Temple's bound by hand for the lowest S level of charges −2, −1, +4 with masses 8, 1, 72

Particles 1, 2 and 3 have charges −2, −1, +4 and masses 8, 1, 72, and move in continuous space. With ħ = 1,
H = p₁²/16 + p₂²/2 + p₃²/144 − 8/r₁ − 4/r₂ + 2/r₁₂,
where r₁ and r₂ are measured from particle 3 and p₃ = −p₁ − p₂.
The S sector has L = 0 and even parity. Its continuum starts at E∞ = −230.4, the 1s energy of the pair (1, 3), whose reduced mass is 7.2. Enclose its lowest level E₁ with a single exponential, relative to the binding energy B = E∞ − E₁.

Bounds are rounded outwards (lower ones down, upper ones up). Gaps and the final percentages come from the printed numbers.

Removing the recoil. Particle 3's kinetic energy and a share of particle 1's attraction form a hydrogenic problem, so p₃²/144 − 0.8/r₁ ≥ −72 × 0.8²/2. That leaves an atom with a fixed centre:
H ≥ H′ = p₁²/16 + p₂²/2 − 7.2/r₁ − 4/r₂ + 2/r₁₂ − 23.04

The next level. Removing the positive term 2/r₁₂ lowers the first levels to −238.4 (1s1s), −232.4 (1s2s), −231.288… (1s3s) and −230.9 (1s4s). On 1s1s, 1s2s and 1s3s, r₁₂ has the matrix D ≈ [0.3762, −0.1394, −0.06076; −0.1394, 1.500, −0.4627; −0.06076, −0.4627, 3.375], and by Cauchy–Schwarz 1/r₁₂ is at least the operator that is D⁻¹ on them and 0 elsewhere (Bazley's projection). Adding 2D⁻¹ to their energies gives [−232.843, 0.571, 0.178; 0.571, −230.949, 0.209; 0.178, 0.209, −230.664], with eigenvalues −233.008, −230.982 and −230.467. 1s4s and the higher states stay put, so, rounding down, E₂ ≥ −230.99. With no level in between, (H − E₁)(H + 230.99) ≥ 0, which is Temple's E₁ ≥ ⟨H⟩ − σ²/(−230.99 − ⟨H⟩) for a state with ⟨H⟩ < −230.99 and variance σ².

An uncorrelated function. Take φ = exp(−57.6r₁ − 0.6r₂), with θᵢ the angle at particle i:
Hφ/φ = −230.5825 − 407/(120r₂) + 2/r₁₂ − 0.48 cos θ₃.
Here ⟨1/r₂⟩ = 0.6, ⟨1/r₁₂⟩ ≈ 0.599873 and ⟨cos θ₃⟩ = 0, so ⟨H⟩ ≈ −230.58250 − 2.03500 + 1.19975 = −231.41775, which rounds up to −231.4177. Also ⟨1/r₁₂²⟩ ≈ 0.718808, ⟨1/r₂²⟩ = 0.72, ⟨1/(r₂r₁₂)⟩ ≈ 0.708904, ⟨cos² θ₃⟩ = 1/3 and ⟨cos θ₃/r₁₂⟩ ≈ 0.00605869. The covariances of 1/r₂, 1/r₁₂ and cos θ₃ are
[0.36000, 0.34898, 0; 0.34898, 0.35896, 0.0060587; 0, 0.0060587, 0.33333].
Weighted by the coefficients in Hφ/φ, the diagonal gives 4.1412 + 1.4358 + 0.0768 and the cross terms −4.7461, so σ² ≈ 0.9077. Subtracting 0.9077/0.4277 gives −233.54 ≤ E₁ ≤ −231.4177.

A correlated function. Take φ = exp(−57.6r₁ − 0.6r₂ − 0.05r₁₂):
Hφ/φ ≈ −230.5839 − 407/(120r₂) + 2.05625/r₁₂ − 0.36 cos θ₁ − 0.03 cos θ₂ − 0.48 cos θ₃.
Here ⟨1/r₂⟩ ≈ 0.6500, ⟨1/r₁₂⟩ ≈ 0.6499, ⟨cos θ₁⟩ ≈ 0.01041, ⟨cos θ₂⟩ ≈ 0.9998 and ⟨cos θ₃⟩ ≈ 8.678e-4, so ⟨H⟩ ≈ −230.5839 − 2.2046 + 1.3364 − 0.0037 − 0.0300 − 0.0004 = −231.4862, which rounds up to −231.486. The covariances of 1/r₂, 1/r₁₂, cos θ₁, cos θ₂ and cos θ₃ are
[0.4224, 0.4085, 0.007092, −9.188e-4, −7.976e-7; 0.4085, 0.4212, −9.535e-6, −9.153e-4, 0.007092; 0.007092, −9.535e-6, 0.3333, −1.589e-5, −0.3332; −9.188e-4, −9.153e-4, −1.589e-5, 1.067e-5, −1.595e-5; −7.976e-7, 0.007092, −0.3332, −1.595e-5, 0.3333].
Weighted by the coefficients in Hφ/φ, the diagonal gives 4.859 + 1.781 + 0.043 + 0.000000010 + 0.077 and the cross terms −5.810, so σ² ≈ 0.950. Subtracting 0.950/0.496 gives −233.41 ≤ E₁ ≤ −231.486.

For scale, a separate calculation with 111 Hylleraas terms gives −232.38476 ≤ E₁ ≤ −232.38431, whose upper end gives B ≈ 1.98. These are several choices of exp(−αr₁ − βr₂ + γr₁₂), some tuned on a coarse grid:
choice | α, β, γ | E₁ ≤ | σ² | E₁ ≥ | gap/B
hydrogenic | 57.6, 3.9452…, 0 | −230.46 | 59.2 | none, as ⟨H⟩ > −230.99 | –
tuned for ⟨H⟩ at γ = 0 | 57.6, 2, 0 | −232.38 | 3.19 | −234.68 | 1.2
tuned for Temple at γ = 0 | 57.6, 0.6, 0 | −231.4177 | 0.9077 | −233.54 | 1.1
tuned for ⟨H⟩ | 57.6, 2, 0 | −232.38 | 3.19 | −234.68 | 1.2
tuned for Temple | 57.6, 0.6, −0.05 | −231.486 | 0.950 | −233.41 | 0.97
exact cusps | 57.6, 3.9452…, 16/9 | −232.101 | 84.4 | −308.1 | 38

One more term, ψ = (1 + t f) exp(−57.6r₁ − 0.6r₂ − 0.05r₁₂), with t chosen for the lower bound:
f | t | E₁ ≤ | σ² | E₁ ≥ | gap/B
r₁₂² | −0.0026 | −231.50 | 0.968 | −233.40 | 0.96
The table leaves out f = r₁₂, r₁r₂ cos θ₃, (r₁ − r₂)², r₁r₂, r₁, r₂, r₂² and (r₁₂ − r₂), each of which removes under 3% of the lower bound's error. For f = r₁₂², in Lehmann's form, E₁ ≥ −230.99 + ‖(H + 230.99)ψ‖²/⟨ψ|H + 230.99|ψ⟩ ≈ −230.99 − (1.196 + 5.087t + 532.8t²)/(0.4963 + 0.8455t − 26.84t²), which at t = −0.0026 is at least −233.40.

Measured from −232.38431, that function's upper bound is 45% of B higher and its lower bound 51% lower, against 300% without repulsion. Bazley's small matrix itself gives E₁ ≥ −233.01, which is 32% lower, and so beats every Temple bound from these one- and two-term functions.